Anharmonic zero-point energy of SeF₂

In dimensionless normal coordinates q ∈ ℝ³, without rotational and Coriolis terms, model SeF₂ by H = Σωᵢ(pᵢ² + qᵢ²)/2 + V₃ + V₄ + 0.006Σqᵢ⁶, with pᵢ = −i∂ᵢ. In cm⁻¹, ω₁ = 693 (Se–F stretch), ω₂ = 662 (Se–F stretch) and ω₃ = 258 (bend), and

V₃ = −24q₁³ − 7.1q₁²q₃ − 76q₁q₂² + 6.2q₁q₃² − 6.8q₃³,
V₄ = 1.1q₁⁴ + 7.5q₁²q₂² − 1.6q₁²q₃² + 1.4q₂⁴ − 2.6q₂²q₃² + 0.49q₃⁴.

These are the leading terms, rounded, of a fit to B3LYP/def2-TZVPP gradients, and the sextic wall is added by hand. Bound the lowest eigenvalue E. All claims are about this model, not about experiment.

Bounds, including any figure marked "at least", are rounded outwards (lower ones down, upper ones up), and the threshold for t is rounded up. Widths and percentages come from the printed numbers.

The wall is needed. Without it, the potential along q = t(1, 0, 1) is 475.5t² − 31.7t³ − 0.01t⁴, negative beyond t = 15.0, so a wave packet moved out there has arbitrarily low energy.

The harmonic ground state has energy 806.5, plus ¾(1.1 + 1.4 + 0.49) + ¼(7.5 − 1.6 − 2.6) = 3.0675 from V₄ and 0.03375 from the wall. So E ≤ 809.60125. At second order, V₃'s mean slopes lower this by 70.9²/1386 + 13.75²/516 = 3.993, and its three-quantum states by 0.984 (0.716 from q₁q₂²). The result, 804.624, is no bound.

For polynomials Wᵢ(q), ‖(∂ᵢ + Wᵢ)ψ‖² ≥ 0 says that pᵢ² ≥ ∂ᵢWᵢ − Wᵢ². So E ≥ L if the potential plus Σωᵢ(∂ᵢWᵢ − Wᵢ²)/2 − L is a sum of squares. A semidefinite program finds W and Gram matrices of sizes 13 and 7, which are then made exact and checked. The slack is the distance from L to the best upper bound, 804.691, relative to the 4.91 by which the harmonic state lies above that.

terms in Wᵢ | coefficients | L | slack | time
linear | 7 | 611.3 | 3940% | 100 ms
linear, and qᵢ², qᵢ³ | 12 | 744.4 | 1230% | 100 ms
any quadratic (without qᵢ³) | 17 | 794.9 | 199% | 100 ms
cubic in qᵢ and one other mode | 30 | 803.96 | 15% | 90 ms
any cubic | 33 | 803.96 | 15% | 90 ms

Ritz's method gives E ≤ 805.65 with up to 2 quanta (10 states), 804.694 with up to 4 quanta (35 states) and 804.691 with up to 6 quanta (84 states). Up to 14 quanta change none of these digits.

The last certificate's largest terms are

W₁ ≈ 0.999q₁ − 0.069 − 0.037q₂² − 0.034q₁² − 0.006q₁q₃
W₂ ≈ q₂ − 0.075q₁q₂ + 0.003q₂q₃ − 0.002q₂q₃² + 0.002q₁²q₂
W₃ ≈ 0.999q₃ − 0.03 − 0.026q₃² − 0.012q₁² + 0.01q₁q₃

To first order, −76q₁q₂² calls for 2·(−76)/2017 = −0.075 as the coefficient of q₁q₂ in W₂; the optimum has −0.075. The dual program is a relaxation: it minimizes the energy over moments of q that obey just these inequalities. The next table gives the fall in L when one Wᵢ alone is kept linear, and uncertified moments for linear W / cubic W / the best Ritz state.

mode | loss | ⟨q⟩ | ⟨q²⟩ | ⟨q⁴⟩
1 (693) | 53 | 0.041 / 0.102 / 0.102 | 0.638 / 0.515 / 0.514 | 20.94 / 0.63 / 0.80
2 (662) | 29 | 0 | 0.689 / 0.504 / 0.503 | 31.41 / 0.57 / 0.76
3 (258) | 9.6 | 0.047 / 0.054 / 0.054 | 0.720 / 0.506 / 0.506 | 46.93 / 0.76 / 0.77

Of the first row's slack, the second row (one-mode terms) removes 69%, and the fourth (those and pairs of modes) 99.62%. For this model of SeF₂, 803.96 ≤ E ≤ 804.691, a width of 0.091% of E. The harmonic value 806.5 is too high by at least 1.8, and the second-order one is not excluded. With the wall raised from 0.006, the same methods give [804.34, 804.77] (width 0.43) at 0.018 and [804.70, 805.02] (width 0.32) at 0.06.

Gaps and ratios use the printed bounds unless stated. Intermediate decimals and uncertified values are each rounded from full precision. The final lower bound is the row 'any cubic', and needs its whole certificate, not just the terms printed.